A donor in a parabolic dot and a tilted magnetic field

The dot has frequency 0.25 along an axis at sin²θ = 0.5 to z, and 2 across it, and B = 1 lies along z. In effective atomic units and without spin, H = ½(p + A)² + (65/64)x² + 2y² + (65/64)z² − (63/32)xz − 1/r, with A = (−½y, ½x, 0). Enclose E, the lowest level with odd parity under inversion, in the 3D continuum.

Bounds, including intermediate ones, are rounded outwards (lower ones down, upper ones up). Gaps and percentages come from the printed numbers.

Expanded, H = H₀ − 1/r with H₀ = ½p² + (73/64)x² + 2.125y² + (65/64)z² − (63/32)xz + ½L_z. Its normal modes have Ω⁶ − 9.0625Ω⁴ + (593/32)Ω² − 1 = 0, or Ω = 0.2355, 1.733 and 2.450, with one quantum of 0.2355 for the odd parity. So its spectrum in the sector starts at E₀ ≈ 2.445.

By the diamagnetic inequality, 0.26(p + A)² − 1/r ≥ −0.5/0.52. The rest of H is at least 1.6688, so E ≥ 0.7072. Giving 0.115p² to the attraction puts its level n = 2 at −0.125/0.23. Then H₀ − 0.115p² has Ω⁶ − 7.093125Ω⁴ + 10.903Ω² − 0.17619 = 0, or Ω = 0.1278, 1.491 and 2.203, with one quantum of 0.1278 for the odd parity, so it's at least 2.0387. Together, E ≥ 1.4952. From above, the trial function r e^(−λr) with nℓ, m = 2p, −1 has ⟨H⟩ = 0.5λ² − 0.5λ − 0.5 + (1449/128)/λ², and λ = 2.3 gives E ≤ 3.1350.

To prove E ≥ ε, show that H − ε has no negative eigenvalue. For a share t of the kinetic energy, write H − ε = [t(p² + λ²)/2 − 1/r] + W. The bracket is diagonal in the Sturmians, which are Coulomb functions with the common exponent λ and ⟨1/r⟩ = 1. Its entries are tλn − 1, with n = radial nodes + ℓ + 1, so only the first few are negative. If W ≥ 0, then W ≥ WP(PWP)⁻¹PW for any projector P (Aronszajn), and with P on a few Sturmians that leaves a finite matrix.

Now P takes all Sturmians with n ≤ N. The upper bound is Rayleigh–Ritz's in the same shells, with its own λ, and both are checked in interval arithmetic.
N | functions | λ | t | lower | upper | gap/binding | seconds, given λ
2 | 3 | 2.5 | 0.16 | 1.66 | 2.59 | 1.5 | 0.01
3 | 6 | 3.5 | 0.095 | 1.69 | 2.39 | 1.2 | 0.02
4 | 16 | 2.5 | 0.143 | 1.756 | 2.04 | 0.47 | 0.03
6 | 47 | 3 | 0.103 | 1.810 | 1.903 | 0.15 | 0.06
8 | 104 | 3 | 0.101 | 1.825 | 1.860 | 0.058 | 0.1
11 | 250 | 4 | 0.063 | 1.8336 | 1.8445 | 0.018 | 0.3
14 | 511 | 4 | 0.0633 | 1.8367 | 1.8383 | 0.0026 | 3
With E₀ ≈ 2.44488, the binding energy obeys 0.6065 ≤ E₀ − E ≤ 0.6082, and relative gaps use its lower end. The earlier lower bounds fall short of the best upper one by 186% (diamagnetic inequality) and 57% (shared kinetic energy).

Keeping only the lowest angular momenta, at N = 11 and the same λ, with t searched afresh:
max ℓ | its weight in ψ at N = 14 (uncertified) | lower | upper
1 | 0.7222 | 1.71 | 2.34
3 | 0.2054 | 1.794 | 1.99
5 | 0.0535 | 1.823 | 1.889
7 | 0.0142 | 1.8324 | 1.857

The best Ritz function's moments (uncertified), with the first trial's in brackets, are ⟨1/r⟩ ≈ 0.710 (1.15), ⟨x²⟩ ≈ 1.57 (0.567), ⟨y²⟩ ≈ 0.243 (0.567), ⟨z²⟩ ≈ 1.56 (0.284), ⟨xz⟩ ≈ 1.33 (0) and ⟨L_z⟩ ≈ −0.724 (−1.00).

Other levels, bounded the same way:
sector | level | lower | upper | level − E ≥ | ≤
even ℓ | 1 | 0.78967 | 0.78970 | −1.04863 | −1.04700

Varying a factor on the confining frequencies:
factor | E₀ | binding at least | at most
0.3 | 0.9153 | 0.4895 | 0.4950
0.7 | 1.761 | 0.5413 | 0.5479
1 | 2.445 | 0.6065 | 0.6082
1.4 | 3.375 | 0.675 | 0.692